Sturmian bounds for HeH₄⁵⁺ as a piece of the face-centred cubic lattice

Nuclei 1–5, of charges 2, 1, 1, 1, 1, are fixed at (0,1,0), (1,0,0), (2,1,0), (2,2,1) and (3,1,1), in units of 1/√2. An electron in ℝ³, at distances r₁, …, r₅ from them, has H = −½Δ − 2/r₁ − 1/r₂ − 1/r₃ − 1/r₄ − 1/r₅ in atomic units. We enclose its ground energy E.

Bounds are rounded outwards (lower ones down, upper ones up), and the ratios Mv/v up for E's lower bound and down for its upper one. Gaps and percentages of −E come from the printed bounds.

The point group is C₁, and no two sites are equivalent. The table gives the distances Rᵢⱼ, the potential of the other charges Zⱼ, and ⟨H⟩ (rounded up) in each nucleus's own 1s orbital. Distances, overlaps and matrices are shown rounded, but used unrounded.
site | to 1 | to 2 | to 3 | to 4 | to 5 | Σ Zⱼ/Rᵢⱼ | 1s energy
1 | 0 | 1 | 1.41 | 1.73 | 2.24 | 2.73 | −4.66
2 | 1 | 0 | 1 | 1.73 | 1.73 | 4.15 | −3.74
3 | 1.41 | 1 | 0 | 1 | 1 | 4.41 | −3.90
4 | 1.73 | 1.73 | 1 | 0 | 1 | 3.73 | −3.54
5 | 2.24 | 1.73 | 1 | 1 | 0 | 3.47 | −3.34
Site 1 gives E ≤ −4.66, and merging all 6 units of charge gives E ≥ −18.

In the inner product of −½Δ + k²/2, k/rᵢ = Σₙ Pᵢₙ/n, where Pᵢₙ projects on the n² Sturmians of shell n about site i (hydrogen orbitals, all with exponent k). So H ≥ −k²/2 exactly when K = Σ ZᵢPᵢₙ/n is at most k (Birman–Schwinger). Past shell N, replacing 1/n by 1/(N+1) raises K and gives a lower bound on E, while replacing it by 0 gives an upper bound. As Σₙ Pᵢₙ = 1, either leaves a finite matrix.

For N = 1, K ≤ 3 + ½Σ ZᵢPᵢ₁, and that sum's nonzero eigenvalues are those of Mᵢⱼ = S(Rᵢⱼ)Zⱼ, with the overlap S(R) = (1+kR)e^(−kR). For a positive v, the top one lies between the least and greatest (Mv)ᵢ/vᵢ (Collatz–Wielandt). At k = 4.1, S(1) = 0.085, S(1.41) = 0.021, S(1.73) = 0.0067 and S(2.24) = 0.0011. Here are M and a v:
M | 1 | 2 | 3 | 4 | 5 | v | Mv/v
1 | 2 | 0.085 | 0.021 | 0.007 | 0.001 | 1 | 2.113
2 | 0.169 | 1 | 0.085 | 0.007 | 0.007 | 1 | 1.267
3 | 0.041 | 0.085 | 1 | 0.085 | 0.085 | 1 | 1.295
4 | 0.013 | 0.007 | 0.085 | 1 | 0.085 | 1 | 1.190
5 | 0.002 | 0.007 | 0.085 | 0.085 | 1 | 1 | 1.178
So K ≤ 3 + 2.113/2 ≤ 4.1, and E ≥ −8.405.
For the upper bound, K ≥ Σ ZᵢPᵢ₁. At k = 2.3, S(1) = 0.331, S(1.41) = 0.164, S(1.73) = 0.093 and S(2.24) = 0.036. Here are M and a v:
M | 1 | 2 | 3 | 4 | 5 | v | Mv/v
1 | 2 | 0.331 | 0.164 | 0.093 | 0.036 | 8 | 2.332
2 | 0.662 | 1 | 0.331 | 0.093 | 0.093 | 5 | 2.416
3 | 0.329 | 0.331 | 1 | 0.331 | 0.331 | 4 | 2.484
4 | 0.186 | 0.093 | 0.331 | 1 | 0.331 | 3 | 2.311
5 | 0.072 | 0.093 | 0.331 | 0.331 | 1 | 2 | 2.676
So K reaches 2.311 ≥ 2.3, and E ≤ −2.645.

More shells, with k tuned, give these bounds in interval arithmetic.
N | functions | tail 6/(N+1) | lower | upper | gap/(−E) | time
1 | 5 | 3 | −8.04 | −2.74 | 104% | 20 ms
2 | 25 | 2 | −5.87 | −3.89 | 39% | 20 ms
3 | 70 | 3/2 | −5.33 | −4.65 | 13% | 20 ms
4 | 150 | 6/5 | −5.19 | −4.92 | 5.3% | 30 ms
6 | 455 | 6/7 | −5.120 | −5.040 | 1.6% | 0.1 s
8 | 1020 | 2/3 | −5.104 | −5.067 | 0.73% | 0.7 s
10 | 1925 | 6/11 | −5.098 | −5.077 | 0.41% | 3.5 s
From N = 6 to 10 the gap falls like N^−2.6. The upper bound passes site 1's −4.66 by N = 4. An uncertified Ritz calculation in 260 Gaussians gives −5.090.

A cut only misprices the weight beyond it. Here, uncertified, are the N = 10 trial state's weights ⟨Pᵢₙ⟩ in percent, the Gaussians' ⟨1/rᵢ⟩ = −∂E/∂Zᵢ, and the same derivative of the N = 2 lower bound.
site | n=1 | 2 | 3 | 4 | 5 | n>5 | ⟨1/rᵢ⟩ | at N=2
1 | 50.6 | 26.9 | 15.0 | 5.1 | 1.3 | 1.1 | 1.54 | 2.85
2 | 26.2 | 42.5 | 22.0 | 4.0 | 2.2 | 3.1 | 1.21 | 1.35
3 | 23.8 | 33.8 | 24.5 | 9.5 | 2.9 | 5.5 | 1.11 | 1.14
4 | 8.0 | 22.0 | 31.2 | 21.9 | 7.4 | 9.5 | 0.796 | 1.04
5 | 4.3 | 14.5 | 25.6 | 24.4 | 14.4 | 16.8 | 0.660 | 1.02
So ⟨−½Δ⟩ ≈ −5.090 + 2×1.54 + 1.21 + 1.11 + 0.796 + 0.660 ≈ 1.8. Cutting only some sites from 6 shells to 2 drops the lower bound from −5.120 to −5.327 for {5} (4.1% of −E), −5.258 for {4} (2.7%), −5.195 for {3} (1.5%), −5.165 for {1} (0.89%) and −5.161 for {2} (0.81%).

Taking one nucleus away, with the others fixed, releases its repulsion less the rise in E:
removed | N | new E | repulsion lost | net energy released
1 | 11 | [−3.3002, −3.2974] | [5.463, 5.464] | [3.662, 3.688]
2 | 8 | [−4.038, −4.004] | [4.154, 4.155] | [3.060, 3.116]
3 | 10 | [−4.151, −4.122] | [4.414, 4.415] | [3.438, 3.489]
4 | 8 | [−4.389, −4.351] | [3.732, 3.733] | [2.985, 3.045]
5 | 8 | [−4.508, −4.478] | [3.471, 3.472] | [2.851, 2.903]
Losing nucleus 1 provably releases most among these.